Density-matrix bounds for CH₃NH as its C–H2 and C–H4 bonds stretch, (7e, 7o)

The model geometry is Cs, with these bond lengths in Å: C–N 1.43; N–H1 1.03; C–H2, C–H4 1.11; C–H3 1.10. Angles: H3–C–N 111°, H2–C–N 112°, H1–N–C 107°. Dihedrals: H2–C–N–H1 59°, H3–C–N–H1 180°. From there C–H2 and C–H4 are set to r = 0.9, 1.11, 1.3, 1.6, 1.9, 2.2 and 2.8 Å, the pieces moving rigidly. At each point H is the Coulomb Hamiltonian of 7 electrons in the 7 natural orbitals of a ²A″ CASSCF/def2-SVP solution, with 5 inner orbitals (5 a′) kept full. This finite model is defined by its integrals in double precision, and its lower bounds say nothing about the continuum.

Orbitals at 1.11 Å (Cs labels; main atomic weights):
1 (a′): σ(C–H); C 2s 34%, H2/H4 1s 29%, H3 1s 18%
2 (a″): σ(C–H2, C–H4); C 2p 55%, H2/H4 1s 42%
3 (a′): σ(C–H3); C 2p 54%, H3 1s 27%
4 (a″): N 2p
5 (a″): σ*(C–H2, C–H4); H2/H4 1s 51%, C 2p 39%
6 (a′): σ*(C–H2, C–H4); H2/H4 1s 47%, C 2p 27%
7 (a′): σ*(C–H3); H3 1s 48%, C 2s 21%

E(r) is H's lowest doublet eigenvalue, in millihartree (mEh) from −94.517 hartree. The correlation energy will mean its depth below Φ, the high-spin determinant of these orbitals with most weight in that state. How do the lower bounds hold up along this path, and what do they prove about its shape?

Energy bounds are rounded outwards (lower ones down, upper ones up). The gaps and percentages that follow come from the printed numbers.

⟨H⟩ is linear in the one- and two-electron density matrices (the moments), so its minimum under conditions that every state obeys is a lower bound, here certified in interval arithmetic. The minimizing moments are called the optimum. With annihilators a, occupations n = a†a and their total N, ⟨B†B⟩ ≥ 0 for any linear combination B of monomials aa (D), a†a† (Q) or a†a (G). For aaa (T1) or a†aa (T2), the three-electron terms cancel in ⟨B†B + BB†⟩ ≥ 0. With S_z = S = 1/2, the sum rules are ⟨X(N↑ − 4)⟩ = ⟨X(N↓ − 3)⟩ = ⟨XS₊⟩ = 0 for X = 1 or a†a.

Full CI gives the trial state Ψ (²A″), which is numerically exact, so the gaps below are the lower bounds' own slack.
r | natural occupations | weight of Φ | correlation energy | E ≤
0.9 Å | 1.99 1.99 1.98 1.00 0.02 0.01 0.01 | 0.98 | 48.2 | 25.338
1.11 Å | 1.98 1.98 1.98 1.00 0.02 0.02 0.02 | 0.97 | 58.9 | −58.411
1.3 Å | 1.98 1.97 1.96 1.00 0.04 0.04 0.02 | 0.95 | 71.2 | −32.861
1.6 Å | 1.98 1.92 1.91 1.00 0.09 0.08 0.02 | 0.90 | 99.0 | 51.783
1.9 Å | 1.98 1.84 1.81 1.00 0.20 0.15 0.02 | 0.77 | 150 | 123.773
2.2 Å | 1.98 1.81 1.61 1.00 0.40 0.18 0.02 | 0.63 | 200 | 160.752
2.8 Å | 1.98 1.82 1.28 1.00 0.73 0.18 0.02 | 0.46 | 273 | 179.721
At 2.8 Å, Φ is a poor reference. It may lie well above the Hartree–Fock determinant, which would make the relative gaps there look smaller.

Lower bounds, with each gap as a share of the correlation energy:
r | DQ | DQG | DQG+T1 | DQG+T1+T2
0.9 Å | −116.7 (295%) | 22.76 (5.3%) | 24.858 (1.0%) | 25.293 (0.093%)
1.11 Å | −222.5 (279%) | −62.16 (6.4%) | −59.183 (1.3%) | −58.489 (0.13%)
1.3 Å | −216.4 (258%) | −38.02 (7.2%) | −34.022 (1.6%) | −32.990 (0.18%)
1.6 Å | −159 (213%) | 43.46 (8.4%) | 49.68 (2.1%) | 51.507 (0.28%)
1.9 Å | −118 (161%) | 111.21 (8.4%) | 120.55 (2.1%) | 123.199 (0.38%)
2.2 Å | −126 (143%) | 147.07 (6.8%) | 157.43 (1.7%) | 160.077 (0.34%)
2.8 Å | −172 (129%) | 169.43 (3.8%) | 177.61 (0.77%) | 179.383 (0.12%)
mean seconds | 0.3 | 0.4 | 0.8 | 6.2

Next is the DQG optimum, uncertified. An eigenvalue is the least value of a condition's mean square over B with coefficients of norm 1 (– if above −10⁻⁵). At 2.8 Å another doublet is so close that the optimum may resemble a mixture of states.
r | DQG gap | largest difference from Ψ's occupations | T1 eigenvalue | T2 eigenvalue | gap closed by T1
0.9 Å | 2.578 | 0.0013 | −0.0016 | −0.0022 | 81%
1.11 Å | 3.749 | 0.0029 | −0.0027 | −0.0040 | 79%
1.3 Å | 5.159 | 0.0055 | −0.0043 | −0.0067 | 77%
1.6 Å | 8.323 | 0.012 | −0.0098 | −0.015 | 75%
1.9 Å | 12.563 | 0.013 | −0.019 | −0.034 | 74%
2.2 Å | 13.682 | 0.0098 | −0.026 | −0.047 | 76%
2.8 Å | 10.291 | 0.019 | −0.033 | −0.056 | 79%

At 1.11 Å, Ψ has the leading weights |2221000⟩ 0.969, |2111110⟩ 0.0043, |2021200⟩ 0.0042 (digits are occupations of that point's natural orbitals, in order). The DQG optimum violates T1, for example on orbitals 2 [σ(C–H2, C–H4)] and 5, 6 [σ*(C–H2, C–H4)]. Take B₁ = a₆↓a₆↑a₂↑ and B₂ = a₅↓a₅↑a₂↑ (braces are anticommutators).
rounded mean of | Ψ | DQG
{B₁†, B₁} = n₂↑n₆↑n₆↓ + (1−n₂↑)(1−n₆↑)(1−n₆↓) = 1 − n₂↑ − n₆↑ − n₆↓ + n₂↑n₆↑ + n₂↑n₆↓ + n₆↑n₆↓ | 0.0097 | 0.0113
{B₂†, B₂} = n₂↑n₅↑n₅↓ + (1−n₂↑)(1−n₅↑)(1−n₅↓) | 0.0022 | 0.0007
{B₁†, B₂} = [n₂↑ + (1−n₂↑)]a†₆↑a†₆↓a₅↓a₅↑ = a†₆↑a†₆↓a₅↓a₅↑ | 0.0037 | 0.0039
In the last column the cross term's size exceeds the Cauchy–Schwarz limit √(0.0113×0.0007) = 0.0028. For B = B₁ − 3B₂, ⟨B†B + BB†⟩ = 0.0113 + 9×0.0007 − 6×0.0039 = −0.0058, against 0.0073 in Ψ. Alone, this 2×2 block gains next to nothing.

That optimum also violates T2, for example on orbitals 1 [σ(C–H)], 3 [σ(C–H3)] and 5, 6 [σ*(C–H2, C–H4)]. Take B₁ = a†₆↓a₅↑a₃↑, B₂ = a†₅↓a₆↑a₁↑ and B₃ = a†₅↓a₆↑a₃↑, with {B₁†, B₂} = 0.
rounded mean of | Ψ | DQG
{B₁†, B₁} = n₃↑n₅↑(1−n₆↓) + (1−n₃↑)(1−n₅↑)n₆↓ = n₆↓ + n₃↑n₅↑ − n₃↑n₆↓ − n₅↑n₆↓ | 0.0092 | 0.0105
{B₂†, B₂} = n₁↑(1−n₅↓)n₆↑ + (1−n₁↑)n₅↓(1−n₆↑) | 0.0057 | 0.0055
{B₃†, B₃} = n₃↑(1−n₅↓)n₆↑ + (1−n₃↑)n₅↓(1−n₆↑) | 0.0036 | 0.0022
{B₁†, B₃} = −[n₃↑ + (1−n₃↑)]a†₅↑a†₅↓a₆↓a₆↑ = −a†₅↑a†₅↓a₆↓a₆↑ | −0.0037 | −0.0039
{B₂†, B₃} = [(1−n₅↓)n₆↑ − n₅↓(1−n₆↑)]a†₁↑a₃↑ = −(n₅↓ − n₆↑)a†₁↑a₃↑ | 0.0022 | 0.0033
For B = B₁ − B₂ + 2B₃, the last column gives ⟨B†B + BB†⟩ = 0.0105 + 0.0055 + 4×0.0022 − 4×0.0039 − 4×0.0033 = −0.0040, against 0.0057 in Ψ. Alone, this 3×3 block gains next to nothing.

At 2.2 Å, where the DQG gap is largest in mEh, Ψ has the leading weights |2221000⟩ 0.626, |2211100⟩ 0.139, |2201200⟩ 0.089. The DQG optimum violates T1, for example on orbitals 2, 3 [σ(C–H2, C–H4)], 4 [nonbonding] and 5 [σ*(C–H2, C–H4)]. Take B₁ = a₅↓a₅↑a₄↓, B₂ = a₅↑a₃↓a₂↓ and B₃ = a₅↑a₄↓a₃↓.
rounded mean of | Ψ | DQG
{B₁†, B₁} = n₄↓n₅↑n₅↓ + (1−n₄↓)(1−n₅↑)(1−n₅↓) = 1 − n₄↓ − n₅↑ − n₅↓ + n₄↓n₅↑ + n₄↓n₅↓ + n₅↑n₅↓ | 0.686 | 0.683
{B₂†, B₂} = n₂↓n₃↓n₅↑ + (1−n₂↓)(1−n₃↓)(1−n₅↑) | 0.027 | 0.039
{B₃†, B₃} = n₃↓n₄↓n₅↑ + (1−n₃↓)(1−n₄↓)(1−n₅↑) | 0.033 | 0.024
{B₁†, B₂} = −[n₅↑ + (1−n₅↑)]a†₄↓a†₅↓a₃↓a₂↓ = −a†₄↓a†₅↓a₃↓a₂↓ | −0.014 | −0.035
{B₁†, B₃} = [n₄↓n₅↑ − (1−n₄↓)(1−n₅↑)]a†₅↓a₃↓ = −(1 − n₄↓ − n₅↑)a†₅↓a₃↓ | −0.130 | −0.125
{B₂†, B₃} = −[n₃↓n₅↑ − (1−n₃↓)(1−n₅↑)]a†₂↓a₄↓ = (1 − n₃↓ − n₅↑)a†₂↓a₄↓ | 0.012 | 0.028
For B = B₁ − 2B₂ + 5B₃, the last column gives ⟨B†B + BB†⟩ = 0.683 + 4×0.039 + 25×0.024 + 4×0.035 − 10×0.125 − 20×0.028 = −0.231, against 0.135 in Ψ. Alone, this 3×3 block gives E ≥ 147.15, closing 0.6% of the gap.

That optimum also violates T2, for example on orbitals 2 [σ(C–H2, C–H4)], 4 [nonbonding] and 6 [σ*(C–H2, C–H4)]. Take B₁ = a†₆↓a₆↑a₂↑ and B₂ = a†₄↓a₆↑a₂↑.
rounded mean of | Ψ | DQG
{B₁†, B₁} = n₂↑n₆↑(1−n₆↓) + (1−n₂↑)(1−n₆↑)n₆↓ = n₆↓ + n₂↑n₆↑ − n₂↑n₆↓ − n₆↑n₆↓ | 0.046 | 0.032
{B₂†, B₂} = n₂↑(1−n₄↓)n₆↑ + (1−n₂↑)n₄↓(1−n₆↑) | 0.013 | 0.004
{B₁†, B₂} = −[n₂↑n₆↑ − (1−n₂↑)(1−n₆↑)]a†₄↓a₆↓ = (1 − n₂↑ − n₆↑)a†₄↓a₆↓ | −0.012 | −0.019
In the last column the cross term's size exceeds the Cauchy–Schwarz limit √(0.032×0.004) = 0.011. For B = B₁ + 2B₂, ⟨B†B + BB†⟩ = 0.032 + 4×0.004 − 4×0.019 = −0.028, against 0.050 in Ψ. Alone, this 2×2 block gives E ≥ 147.10, closing 0.2% of the gap.

At 2.8 Å, Ψ has the leading weights |2221000⟩ 0.463, |2201200⟩ 0.213, |2211100⟩ 0.209. The DQG optimum violates T1, for example on orbitals 2 [mixed], 3 [σ(C–H2, C–H4)], 5 [σ*(C–H2, C–H4)] and 6 [mixed]. Take B₁ = a₅↓a₂↓a₂↑ and B₂ = a₆↓a₃↑a₂↓.
rounded mean of | Ψ | DQG
{B₁†, B₁} = n₂↑n₂↓n₅↓ + (1−n₂↑)(1−n₂↓)(1−n₅↓) = 1 − n₂↑ − n₂↓ − n₅↓ + n₂↑n₂↓ + n₂↑n₅↓ + n₂↓n₅↓ | 0.303 | 0.284
{B₂†, B₂} = n₂↓n₃↑n₆↓ + (1−n₂↓)(1−n₃↑)(1−n₆↓) | 0.017 | 0.004
{B₁†, B₂} = −[n₂↓ + (1−n₂↓)]a†₂↑a†₅↓a₆↓a₃↑ = −a†₂↑a†₅↓a₆↓a₃↑ | 0.061 | 0.060
In the last column the cross term's size exceeds the Cauchy–Schwarz limit √(0.284×0.004) = 0.034. For B = B₁ − 4B₂, ⟨B†B + BB†⟩ = 0.284 + 16×0.004 − 8×0.060 = −0.132, against 0.087 in Ψ. Alone, this 2×2 block, the better of two tried, gives E ≥ 169.49, closing 0.6% of the gap.

One point's lower bound and another's upper bound enclose E(2.8 Å) − E(1.11 Å), which the trial energies put at 238.132.
conditions | at least | at most | width over that
DQG | 169.43 − (−58.411) = 227.841 | 179.721 − (−62.16) = 241.881 | 5.9%
DQG+T1 | 177.61 − (−58.411) = 236.021 | 179.721 − (−59.183) = 238.904 | 1.2%
DQG+T1+T2 | 179.383 − (−58.411) = 237.794 | 179.721 − (−58.489) = 238.21 | 0.17%
DQG proves that 1.11 Å is the lowest of these points in this orbital space, whereas DQ cannot rule out 0.9 Å, 1.3 Å, 1.6 Å, 1.9 Å, 2.2 Å or 2.8 Å.